The best order of 6 unequal inverse-square repellers in a linear harmonic trap

6 classical particles move on the x axis: 3 of kind A (charge q = 1, trap energy 1.5x²), 2 of kind B (charge q = 2, trap energy 0.5x²) and 1 of kind C (charge q = 4, trap energy 0.5x²). A pair at distance r adds qq′/r². Find the order in the ground state, and enclose its energy E₀.

Bounds, including the cost of other orders, are rounded outwards (lower ones down, upper ones up), and the closest rival's energy down and its slack up. Percentages come from the printed bounds.

Clusters first. Write each trap energy as kx²/2. The k total 12, so Lagrange's identity bounds the trap energy below by Σ_pairs kk′r²/24, and each pair can be minimized alone.
pair | number | energy | best r | minimum
AA | 3 | (3/8)r² + 1/r² | 1.278 | 1.2247
AB | 6 | (1/8)r² + 2/r² | 2 | 1.0000
AC | 3 | (1/8)r² + 4/r² | 2.378 | 1.4142
BB | 1 | (1/24)r² + 4/r² | 3.13 | 0.8165
BC | 2 | (1/24)r² + 8/r² | 3.722 | 1.1547
So E₀ ≥ 17.04. The sum of a triple's three such pair energies has the minimum (certified as below) AAA 4.500 (×1), AAB 3.561 (×6), AAC 4.395 (×3), BAB 2.887 (×3), BAC 3.610 (×6), BBC 3.687 (×1). Each pair lies in 4 triples, and dividing the total by 4 gives E₀ ≥ 18.26. The 15 clusters of 4, divided by 6, give 19.82. The 6 clusters of 5, divided by 4, give 21.63.

In a fixed order each pair energy is convex in x′ − x, so it lies above its tangent at trial positions, a constant force 2qq′/r³. The particles then decouple. With G the net force on one from the others, minimizing kx²/2 − Gx gives E ≥ E_trial − Σ (kx − G)²/(2k) for that whole order. Take BBAAAC at −3.09, −1.63, −0.56, 0.22, 1.01, 2.7. For each later particle, a row gives the distance, the pair energy and the force on that particle.
B₁ | 1.46, 1.87652, 2.571 | 2.53, 0.31246, 0.247 | 3.31, 0.18255, 0.11 | 4.1, 0.11898, 0.058 | 5.79, 0.23863, 0.082
B₂ | 1.07, 1.74688, 3.265 | 1.85, 0.58437, 0.632 | 2.64, 0.28696, 0.217 | 4.33, 0.42669, 0.197
A₃ | 0.78, 1.64366, 4.215 | 1.57, 0.4057, 0.517 | 3.26, 0.37638, 0.231
A₄ | 0.79, 1.60231, 4.056 | 2.48, 0.65036, 0.524
A₅ | 1.69, 1.40051, 1.657
particle | G | kx | slack
B₁ | −3.068 | −3.09 | 0.000242
B₂ | −1.74 | −1.63 | 0.00605
A₃ | −1.451 | −1.68 | 0.00874
A₄ | 0.377 | 0.66 | 0.0133
A₅ | 3.191 | 3.03 | 0.00432
C₆ | 2.691 | 2.7 | 4.05×10⁻⁵
The rows' pair energies sum to 2.72914 + 3.0449 + 2.42574 + 2.25267 + 1.40051, and the trap adds 11.82065. The minimum for BBAAAC is therefore in [23.640, 23.674].

trial for BBAAAC | lower | upper | gap/E₀
equal spacing 1.2 from −3.2, matched to the equilibrium | 1 | 28 | 114%
equilibrium rounded to 0.1 | 22.6 | 23.8 | 5.1%
equilibrium rounded to 0.01 | 23.640 | 23.674 | 0.14%
equilibrium rounded to 0.001 | 23.671879 | 23.671913 | 0.00014%
Measured from the final upper bound, the cluster bounds leave 28%, 23%, 16% and 8.6%.

The closest rival, BAAABC, taken at −2.41, −1.07, −0.27, 0.5, 1.57, 3.37, has the unbalanced forces −0.033, 0.141, −0.064, −0.044, −0.062, 0.052, so it can't go below its energy less its slack, 24.034 − 0.009 = 24.025. Certifying all 30 orders (up to reflection) at their equilibria, in interval arithmetic, took 0.07 s. The table has the lowest 14 and the highest two.
rank | order | spacings | E, at least
1 | BBAAAC | 1.46, 1.08, 0.77, 0.80, 1.69 | 23.671909
2 | BAAABC | 1.35, 0.79, 0.77, 1.07, 1.81 | 24.033
3 | BAAACB | 1.35, 0.79, 0.77, 1.31, 1.71 | 25.86
4 | BABAAC | 1.32, 0.90, 0.90, 0.78, 1.68 | 26.49
5 | BAABAC | 1.33, 0.78, 0.90, 0.91, 1.67 | 26.60
6 | ABAABC | 0.91, 0.93, 0.75, 1.06, 1.79 | 28.96
7 | AAABBC | 0.81, 0.74, 0.93, 1.21, 1.75 | 29.50
8 | BAACAB | 1.34, 0.77, 1.09, 1.09, 1.34 | 30.36
9 | AABABC | 0.79, 0.87, 0.89, 1.06, 1.78 | 30.42
10 | ABAACB | 0.91, 0.93, 0.76, 1.31, 1.69 | 30.90
11 | AAABCB | 0.81, 0.74, 0.93, 1.47, 1.64 | 31.72
12 | ACAABB | 1.09, 1.14, 0.75, 1.07, 1.43 | 31.86
13 | ABABAC | 0.89, 0.92, 0.89, 0.89, 1.66 | 31.93
14 | ABBAAC | 0.87, 1.07, 0.87, 0.76, 1.67 | 32.36
29 | AACBBA | 0.76, 0.99, 1.24, 1.02, 0.82 | 45.52
30 | AABCBA | 0.75, 0.80, 1.23, 1.24, 0.82 | 45.71
The first equilibrium's energy is at most 23.671910. So 23.671909 ≤ E₀ ≤ 23.671910, and the ground state is BBAAAC. Any inequivalent order costs at least 0.36 more, about 1.5% of E₀.